Frustrating spins 3/2 on a 7-site fragment of the face-centred cubic lattice

All 7 sites have spin s = 3/2. H = Σ J Sᵢ·Sⱼ over 10 bonds:
J = 3 on 2–4, 3–5, 4–7, 5–6
J = 1 on 1–2, 3–7, 6–7
J = x on 3–4, 3–6, 4–6
As x rises from 0, bound the first point x* at which the ground state's total spin changes.

Bounds are rounded outwards (lower ones down, upper ones up), and the intercepts and slopes of the states' lines are rounded up. Percentages come from the printed bounds.

Write H = A + xB. For x ≤ 0, Lieb–Mattis applies to the sublattices {1,3,4,6} and {2,5,7}, of spins 4×3/2 = 6 and 3×3/2 = 9/2, so S = 3/2. Let E be the lowest energy with S = 3/2, and F that of the other 10 sectors. Certified diagonalization (0.1 s) gives, at x = 0:
S | multiplets | energy ≥ | slope ⟨B⟩ ≤
1/2 | 210 | −41.888 | 4.998
3/2 | 364 | −43.061 | 5.786
5/2 | 426 | −40.777 | 5.491
7/2 | 400 | −37.543 | 4.944
9/2 | 315 | −33.128 | 3.926
The 6 sectors left out have energy ≥ −26.103.

Split B into solvable pieces, with S(…) summing spins:
  0.5 S(3,4,6)² ≥ 0.5×(1/2)×(3/2) = 0.375
Subtract the squares' s(s+1) terms, 1.5×3.75 = 5.625. So B ≥ 0.375 − 5.625 = −5.25. By Weyl, F ≥ −41.888 − 5.25x while E's state at x = 0 gives E ≤ −43.06 + 5.786x, so x* ≥ 1.172/11.036 ≥ 0.106.

E and F are concave, so they lie above their chords and below their states' lines ⟨A⟩ + x⟨B⟩. The spin holds while one of E's lines is under F's chords, and has changed once one of F's lines is under E's chords. A coarse scan first finds the spin changed at x = 1, so start there.
x = 1: E ≥ −38.05 with line −41.368 + 3.32x, and F ≥ −38.308 (S = 1/2) with line −39.892 + 1.585x.
  −43.06 + 5.786x minus F's chord is −1.172 at 0 and 1.034 at 1, so x* ≥ 1×1.172/2.206 ≥ 0.53.
  −39.892 + 1.585x minus E's chord is 3.169 at 0 and −0.257 at 1, so x* ≤ 1×3.169/3.426 ≤ 0.93.
x = 0.7: E ≥ −39.295 with line −42.619 + 4.751x, and F ≥ −39.003 (S = 1/2) with line −41.092 + 2.987x.
  [0, 0.7] is safe: at worst, at 0.7, −39.293 < −39.003.
  −42.619 + 4.751x minus F's chord is −0.2903 at 0.7 and 0.44 at 1, so x* ≥ 0.7 + 0.3×0.2903/0.7303 ≥ 0.819.
  −39.892 + 1.585x minus E's chord is 0.5125 at 0.7 and −0.257 at 1, so x* ≤ 0.7 + 0.3×0.5125/0.7695 ≤ 0.900.
x = 0.85: E ≥ −38.62 with line −42.194 + 4.207x, and F ≥ −38.603 (S = 1/2) with line −40.585 + 2.334x.
  [0.7, 0.85] is safe: at worst, at 0.85, −38.618 < −38.603.
  −42.194 + 4.207x minus F's chord is −0.01505 at 0.85 and 0.321 at 1, so x* ≥ 0.85 + 0.15×0.01505/0.33605 ≥ 0.8567.
  −40.585 + 2.334x minus E's chord is 0.0189 at 0.85 and −0.201 at 1, so x* ≤ 0.85 + 0.15×0.0189/0.2199 ≤ 0.8629.
x = 0.865: E ≥ −38.5566 with line −42.1347 + 4.1367x, and F ≥ −38.5678 (S = 1/2) with line −40.5253 + 2.2632x.
  −42.1347 + 4.1367x minus F's chord is −0.015505 at 0.85 and 0.0113455 at 0.865, so x* ≥ 0.85 + 0.015×0.015505/0.0268505 ≥ 0.8586.
  −40.5253 + 2.2632x minus E's chord is 0.01842 at 0.85 and −0.011032 at 0.865, so x* ≤ 0.85 + 0.015×0.01842/0.029452 ≤ 0.8594.

So 0.8586 ≤ x* ≤ 0.8594. The width is 0.093% of the lower end, and Weyl's bound reached 12% of that end. To first order in x, S = 1/2 would cross at (−41.888 + 43.061)/(5.786 − 4.998) ≈ 1.49. Classical spins start to cant near 0.600. Further diagonalization finds a ground state with S = 1/2 at x = 0.862, 1, 1.5, 2, 3, 5 and 10.